The three lowest ³D° levels of C⁴⁺, with all forces screened at κ = 0.06

Two electrons move in continuous space around a fixed nucleus of charge 6. In atomic units,
H = p₁²/2 + p₂²/2 − 6exp(−0.06r₁)/r₁ − 6exp(−0.06r₂)/r₂ + exp(−0.06r₁₂)/r₁₂.
The ³D° sector has L = 2, odd parity and antisymmetry in the positions of 1 and 2. It has no s orbitals, so its continuum starts at E∞, the screened 2p energy of C⁵⁺. Enclose its lowest levels E₁ ≤ E₂ ≤ E₃, relative to the binding energies Bₖ = E∞ − Eₖ, taking the bound on E₄ from a homotopy.

Bounds and the final ranges are rounded outwards (lower ends down, upper ends up), but Ritz values along the path to the nearest. Gaps, shortfalls and margins come from the printed numbers, unless stated otherwise.

The start. Dropping exp(−0.06r₁₂)/r₁₂ leaves H(0), two electrons in −6exp(−0.06r)/r. Counting nodes in interval arithmetic gives −4.148828068 ≤ E∞ ≤ −4.148828067. Every other orbital with l ≥ 1 lies above −1.7, and twice that exceeds E∞, so below E∞ one electron stays in 2p. Screening raises a level by between 0 and 0.36:
orbital | Coulomb | screened ≥ | Coulomb + 0.36
3d | −2.00000 | −1.65823 | −1.64000
4d | −1.12500 | −0.80021 | −0.76500
5d | −0.72000 | −0.41558 | −0.36000
6d | −0.50000 | −0.21860 | −0.14000
7d | −0.36735 | −0.11088 | −0.00735
8d | −0.28125 | −0.05105 | 0.07875
Adding E∞, the lowest ³D° levels of H(0) are at least −5.8071 (2p3d), −4.9491 (2p4d), −4.5645 (2p5d), −4.3675 (2p6d), −4.2598 (2p7d) and −4.1999 (2p8d).

The homotopy. H(t) = H(0) + t exp(−0.06r₁₂)/r₁₂ increases with t, so a lower bound on a level holds for all later t. Each step picks a t at which level j is still under the known bound ρ on level j + 1, and bounds level j by Temple's inequality, Eⱼ ≥ ⟨H⟩ − σ²/(ρ − ⟨H⟩), for a function of 138 terms with variance σ². It starts from H(0)'s level 5, and rounds each bound down:
t | known | ⟨H(t)⟩ | σ² | new
1 | E₅ ≥ −4.2598 | −4.27569 | 1.43e-6 | E₄ ≥ −4.2758
So the index falls from 5 to 4, and that level's Ritz value at t = 1 is −4.2757.

The lowest Ritz values along the path, in the homotopy's space of 138 terms:
t | E₁ | E₂ | E₃ | E₄
0 | −5.8070 | −4.9490 | −4.5644 | −4.3674
0.25 | −5.6679 | −4.8762 | −4.5224 | −4.3423
0.5 | −5.5344 | −4.8065 | −4.4826 | −4.3186
0.75 | −5.4066 | −4.7400 | −4.4448 | −4.2964
1 | −5.2845 | −4.6768 | −4.4091 | −4.2757

Temple and Lehmann. Take the bound on E₄ as ρ = −4.2758. No level lies between E₃ and ρ, so (H − E₃)(H + 4.2758) ≥ 0. Any ψ with ⟨H⟩ < −4.2758 and variance σ² then gives E₃ ≥ ⟨H⟩ − σ²/(−4.2758 − ⟨H⟩). Temple's bound uses the third Rayleigh–Ritz function, and Lehmann's the function that maximizes the right-hand side, among
ψ = [Aw₂P(Ω) + Aw₁P(Ω − 2)] exp(−3r₁ − 0.77r₂) + Aw₂P(Ω − 2) exp(−4.5r₁ − 4.5r₂) − (1 ↔ 2),
where wⱼ = xⱼ + iyⱼ, A = w₁z₂ − z₁w₂, and each P(n) is any polynomial of degree n in r₁, r₂, r₁₂ (absent for n < 0). The table gives the Ritz upper bound, that function's variance, the two lower bounds, and the gap from Lehmann to Ritz.
Ω | terms | Ritz | σ² | Temple | Lehmann | gap/B₃ | seconds
1 | 4 | −1.63 | 2.10 | – | – | – | 0.1
2 | 12 | −4.373 | 0.0184 | −4.57 | −4.427 | 0.21 | 0.4
3 | 28 | −4.400 | 0.0226 | −4.59 | −4.412 | 0.046 | 0.8
4 | 55 | −4.4080 | 0.00649 | −4.458 | −4.4096 | 0.0061 | 1
5 | 96 | −4.40906 | 8.47e-4 | −4.4155 | −4.40945 | 0.0015 | 3
6 | 154 | −4.409139 | 8.93e-5 | −4.40981 | −4.40926 | 4.6e-4 | 5
Up to Ω = 1 the Ritz value exceeds −4.2758, so no lower bound is given. Interval arithmetic certifies −4.40926 ≤ E₃ ≤ −4.409139, and the upper bound gives the scale B₃ ≈ 0.2603.

A certificate of 10 terms:
ψ = (1 − 1.08r₂ − 0.0116r₁₂ + 0.334r₂² + 0.00551r₂r₁₂ − 0.0297r₂³ − 0.000583r₂²r₁₂) Aw₂ exp(−3r₁ − 0.77r₂) + (−2.17r₂ − 1.1r₁ + 1.33r₁₂) Aw₂ exp(−4.5r₁ − 4.5r₂) − (1 ↔ 2)
has ⟨H⟩ ≈ −4.32151 and σ² ≈ 0.004175. Subtracting 0.004175/0.04571 gives E₃ ≥ −4.4129, which is 0.014 B₃ short of the upper bound. Refitting without each term in turn, with unrounded coefficients, multiplies the shortfall by 1.6, 2.1, 1.0, 3.0, 1.1, 4.4, 1.1, 1.1, 1.1, 1.1.

Where the slack in E₃ is. By quadrature, each range of the larger distance holds these shares of the Ritz function's probability and variance:
max(r₁, r₂) | probability at Ω = 5 | σ² at Ω = 2 | σ² at Ω = 5
below 0.3 | < 0.1% | 3.4% | 29.2%
0.3 to 2 | 5.7% | 77.9% | 52.3%
2 to 7 | 34.0% | 14.8% | 12.8%
7 to 20 | 60.3% | 3.9% | 5.5%
above 20 | < 0.1% | < 0.1% | 0.2%

Level 2. The lower bound on E₃, rounded down, now serves as ρ = −4.41, with
ψ = [Aw₂P(Ω) + Aw₁P(Ω − 2)] exp(−3r₁ − 1.6r₂) + Aw₂P(Ω − 2) exp(−4.5r₁ − 4.5r₂) − (1 ↔ 2).
Ω | terms | Ritz | σ² | Temple | Lehmann | gap/B₂ | seconds
1 | 4 | −4.562 | 0.1347 | −5.45 | −5.30 | 1.4 | 0.1
2 | 12 | −4.666 | 0.0267 | −4.78 | −4.697 | 0.059 | 0.4
3 | 28 | −4.6760 | 0.00346 | −4.690 | −4.6778 | 0.0034 | 0.8
4 | 55 | −4.67672 | 2.65e-4 | −4.67772 | −4.67685 | 2.5e-4 | 1
5 | 96 | −4.6767568 | 1.51e-5 | −4.676814 | −4.6767651 | 1.6e-5 | 3
6 | 154 | −4.67675822 | 6.71e-7 | −4.6767608 | −4.67675877 | 1.0e-6 | 5
At Ω = 2, by the unrounded values, Lehmann gives up about 0.0058 in ⟨H⟩ to cut σ² from 0.0267 to 0.00909. So −4.67675877 ≤ E₂ ≤ −4.67675822, and the upper bound gives the scale B₂ ≈ 0.5279.

A certificate of 9 terms:
ψ = (1 − 0.24r₂ + 0.082r₁₂ − 0.076r₁r₂ − 0.031r₂r₁₂ + 0.075r₁r₁₂ − 0.036r₂³ + 0.029r₁r₂² − 0.029r₁r₂r₁₂) Aw₂ exp(−3r₁ − 1.6r₂) − (1 ↔ 2)
has ⟨H⟩ ≈ −4.67231 and σ² ≈ 0.002646. Subtracting 0.002646/0.26231 gives E₂ ≥ −4.6824, which is 0.011 B₂ short of the upper bound. Refitted without each term in turn, the shortfall grows by factors of 29, 4.6, 1.9, 1.8, 1.6, 1.9, 22, 1.6, 1.6.

Uncertified moments of three trial functions for E₂, where a cusp is the mean logarithmic slope of ψ/A at contact:
function | Ritz, Ω = 2 | Lehmann, Ω = 2 | Ritz, Ω = 6
⟨r₁⟩ = ⟨r₂⟩ | 2.333 | 2.234 | 2.524
⟨r₁₂⟩ | 3.932 | 3.741 | 4.306
⟨1/r₁₂⟩ | 0.3249 | 0.3511 | 0.2994
cusp in r₁ (Kato's value: −3) | −3.037 | −3.007 | −3.000

Level 1. The lower bound on E₂, rounded down, now serves as ρ = −4.677, with
ψ = [Aw₂P(Ω) + Aw₁P(Ω − 2)] exp(−3r₁ − 2.2r₂) + Aw₂P(Ω − 2) exp(−4.5r₁ − 4.5r₂) − (1 ↔ 2).
Ω | terms | Ritz | σ² | Temple | Lehmann | gap/B₁ | seconds
0 | 1 | −5.16 | 0.246 | −5.67 | −5.67 | 0.45 | 0.07
1 | 4 | −5.272 | 0.0352 | −5.332 | −5.302 | 0.026 | 0.1
2 | 12 | −5.28398 | 0.00308 | −5.2891 | −5.2851 | 9.9e-4 | 0.5
3 | 28 | −5.284497 | 2.07e-4 | −5.28484 | −5.284579 | 7.2e-5 | 0.9
4 | 55 | −5.2845155 | 1.03e-5 | −5.284533 | −5.2845239 | 7.4e-6 | 1
5 | 96 | −5.28451603 | 9.18e-7 | −5.2845176 | −5.28451703 | 8.8e-7 | 3
So −5.28451703 ≤ E₁ ≤ −5.28451603, and the upper bound gives the scale B₁ ≈ 1.136.

A certificate of 8 terms:
ψ = (1 + 0.29r₂ + 0.18r₁₂ + 0.13r₂² − 0.07r₁r₂ + 0.071r₁r₁₂ − 0.02r₁₂² + 0.033r₂³) Aw₂ exp(−3r₁ − 2.2r₂) − (1 ↔ 2)
has ⟨H⟩ ≈ −5.283971 and σ² ≈ 6.99e-4. Subtracting 6.99e-4/0.606971 gives E₁ ≥ −5.28513, which is 5.4e-4 B₁ short of the upper bound. Refitted without each term in turn, the shortfall grows by factors of 82, 3.8, 11, 1.7, 4.0, 4.5, 2.5, 1.5.

What mattered for E₁. With the space at Ω = 4 restricted in one way at a time, the unrounded bounds lie this far from the unrounded Ritz value at Ω = 5, in units of B₁:
restriction | terms | Ritz above | Lehmann below
full space | 55 | 4.4e-7 | 6.8e-6
without exp(−4.5r₁ − 4.5r₂) | 45 | 1.3e-6 | 1.2e-5
no r₁₂ in P | 27 | 0.0028 | 0.019
even powers of r₁₂ in P | 36 | 1.9e-4 | 0.0055
P linear in r₁₂ | 43 | 2.7e-5 | 6.4e-4
P quadratic in r₁₂ | 51 | 9.7e-7 | 2.9e-5
only the factor Aw₂ | 45 | 7.9e-7 | 8.9e-6

What the starting level buys:
start at t = 0 | steps in t | E₄ ≥ | margin over E₃'s upper bound, in B₃
E₄ ≥ −4.3675 | none | −4.3675 | 0.16
E₅ ≥ −4.2598 | 1 | −4.2758 | 0.51
E₆ ≥ −4.1999 | 1, 1 | −4.2758 | 0.51

What follows. One unit of energy is about 27.211 eV, and the approximate values come from the lower ends. The last 2 columns show how far each lower bound falls short of the best upper one, divided by that level's scale.
k | Bₖ | ≈ Bₖ in eV | H(0) | Lehmann
1 | 1.13568796 to 1.13568897 | 30.9 | 0.46 | 8.8e-7
2 | 0.52793015 to 0.52793071 | 14.4 | 0.52 | 1.0e-6
3 | 0.260310 to 0.260432 | 7.08 | 0.60 | 4.6e-4
The fourth ³D° level is bound by at most 0.13.